Bounds on the magnetization curve of the spin-1/2 Heisenberg antiferromagnet on the triangle-decorated hyperoctagon lattice, J = (1/4, 1)

Spins 1/2 sit on the infinite hyperoctagon lattice with an extra site joined to both ends of every bond. Its 3D cell has ten sites (A1 to A4, B1 to B6), and A3(0,1,0) is A3 shifted by (0,1,0) cells. Each cell's 18 bonds form two symmetry classes:
class 1, J₁ = 1/4: A1–A2, A1–A3(0,1,0), A1–A4(0,0,−1), A2–A3, A2–A4, A3–A4(1,0,0) (original bonds, making a connected net)
class 2, J₂ = 1: A1–B1, A1–B2(0,1,0), A1–B4(0,0,−1), A2–B1, A2–B3, A2–B6, A3–B2, A3–B3, A3–B5, A4–B4, A4–B5(−1,0,0), A4–B6 (making a connected net)
H = Σ J Sᵢ·Sⱼ − h Σ Sᶻᵢ counts each bond once, with ħ = 1. Bound the ground-state energy per site e at every h ≥ 0, and the field h* at which all spins become polarized.

Decimal bounds and ranges are rounded outwards (lower ends down, upper ends up). Gaps and the trial energy's size come from the rounded bounds.

Let c₁, c₂ be the mean of ⟨S·S⟩ over each class, and m that of ⟨Sᶻ⟩, which by site letter is m = (2/5)m(A) + (3/5)m(B). Then e = (3/20)c₁ + (6/5)c₂ − hm. A piece with total spin T has Tᶻ ≤ T, so any rising line under its levels, plotted against T, is an operator inequality in Tᶻ. Averaged over the piece's symmetry copies, it holds for these means in any state. S₁, S₂, … are a piece's spins as listed, and a sum of spins shares its letter with its quantum number.

The bond A1–A2 has levels −3/4, 1/4 at T = 0, 1, so c₁ ≥ max[−3/4, 2m(A) − 3/4].
The bond A1–B1 likewise gives c₂ ≥ max[−3/4, m(A) + m(B) − 3/4].
(a) On the triangle {A1, A2, B1}, T = S₁+S₂+S₃ gives S₁·S₂ + S₁·S₃ + S₂·S₃ = (1/2)T(T+1) − 9/8. Its lowest level for each T is −3/4, 3/4 at T = 1/2, 3/2, and Tᶻ averages to 2m(A) + m(B). So
  c₁ + 2c₂ ≥ max[−3/4, 3m(A) + (3/2)m(B) − 3/2].
(b) On the three-arm star {A1, B1, B2(0,1,0), B4(0,0,−1)}, K = S₂+S₃+S₄ and T = S₁+K give S₁·K = (1/2)T(T+1) − (1/2)K(K+1) − 3/8. Its lowest level for each T is −3/4, −5/4, 3/4 at T = 0, 1, 2, and Tᶻ averages to m(A) + 3m(B). So
  3c₂ ≥ max[−5/4, 2m(A) + 6m(B) − 13/4].

Minimizing e under these, with c₁ ≤ 1/4, c₂ ≤ 1/4, |m(A)| ≤ 1/2 and |m(B)| ≤ 1/2, gives a broken line:
h | optimal c₁, c₂ | optimal m(A), m(B) | e ≥
0 to 2 | 1/12, −5/12 | 0, 1/3 | −39/80 − (1/5)h
2 to 23/8 | −3/28, −9/28 | 1/14, 5/14 | −45/112 − (17/70)h
above 23/8 | 1/4, 1/4 | 1/2, 1/2 | 27/80 − (1/2)h
As e is concave in h, and its slope is at least −1/2, only the corners need proof, each by a positive combination of the inequalities:
  h = 0: e = (3/20)(c₁ + 2c₂) + (9/10)c₂ ≥ −9/80 − 3/8 = −39/80
  h = 2: e = (3/5)(c₂ − m(A) − m(B)) + (3/20)(c₁ + 2c₂) + (1/10)(3c₂ − 2m(A) − 6m(B)) ≥ −9/20 − 9/80 − 13/40 = −71/80
  h = 23/8: e = (3/10)(c₂ − m(A) − m(B)) + (3/40)(2c₁ + 4c₂ − 6m(A) − 3m(B)) + (1/5)(3c₂ − 2m(A) − 6m(B)) ≥ −9/40 − 9/40 − 13/20 = −11/10

Trial states give upper bounds. In the cone state the spins have azimuth 0° at A1, 0° at A2, 0° at A3, 0° at A4, 180° at B1, 180° at B2, 180° at B3, 180° at B4, 180° at B5, 180° at B6 in every cell, and one polar angle θ. So e ≤ −(21/80) sin²θ + (27/80) cos²θ − (1/2)h cos θ, which is least at cos θ = (5/12)h, up to 1.
State 1 has all spins up: c₁ = 1/4, c₂ = 1/4 and m = 1/2, so e ≤ 27/80 − (1/2)h.

The pieces are added one at a time below. Gaps are relative to 0.262, the size of the trial energy at h = 0. The last column is what the inequalities allow once e is at most the trial energy, before that is rounded.
h | e ≥ from bonds | with (a) | with (b) | e ≤ | gap | m over its saturated value
0 | −1.013 | −0.563 | −0.488 | −0.262 (cone) | 86% | ≤ 0.59
0.5 | −1.063 | −0.663 | −0.588 | −0.288 (cone) | 115% | ≤ 0.69
1 | −1.113 | −0.763 | −0.688 | −0.366 (cone) | 123% | ≤ 0.79
1.5 | −1.163 | −0.863 | −0.788 | −0.496 (cone) | 111% | 0.01 to 0.88
2 | −1.213 | −0.963 | −0.888 | −0.679 (cone) | 80% | 0.19 to 0.97
2.5 | −1.263 | −1.088 | −1.009 | −0.912 (state 1) | 37% | 0.34 to 1.00

Above h = 23/8 the lower bound equals the polarized state's energy, so h* ≤ 23/8. The cone is lower than that state up to h = 12/5. Small tilts εu, with u = 3, 3, 3, 3, −2, −2, −2, −2, −2, −2 on A1, A2, A3, A4, B1, B2, B3, B4, B5, B6, do better. As Σ(uᵢ − uⱼ)² is 0 and 300 by class, they change a cell's energy by ε²/2 times hΣSᵢuᵢ² − ΣJSᵢSⱼ(uᵢ − uⱼ)² = 30h − 75, which is negative for h < 5/2. So 2.500 ≤ h* ≤ 2.875.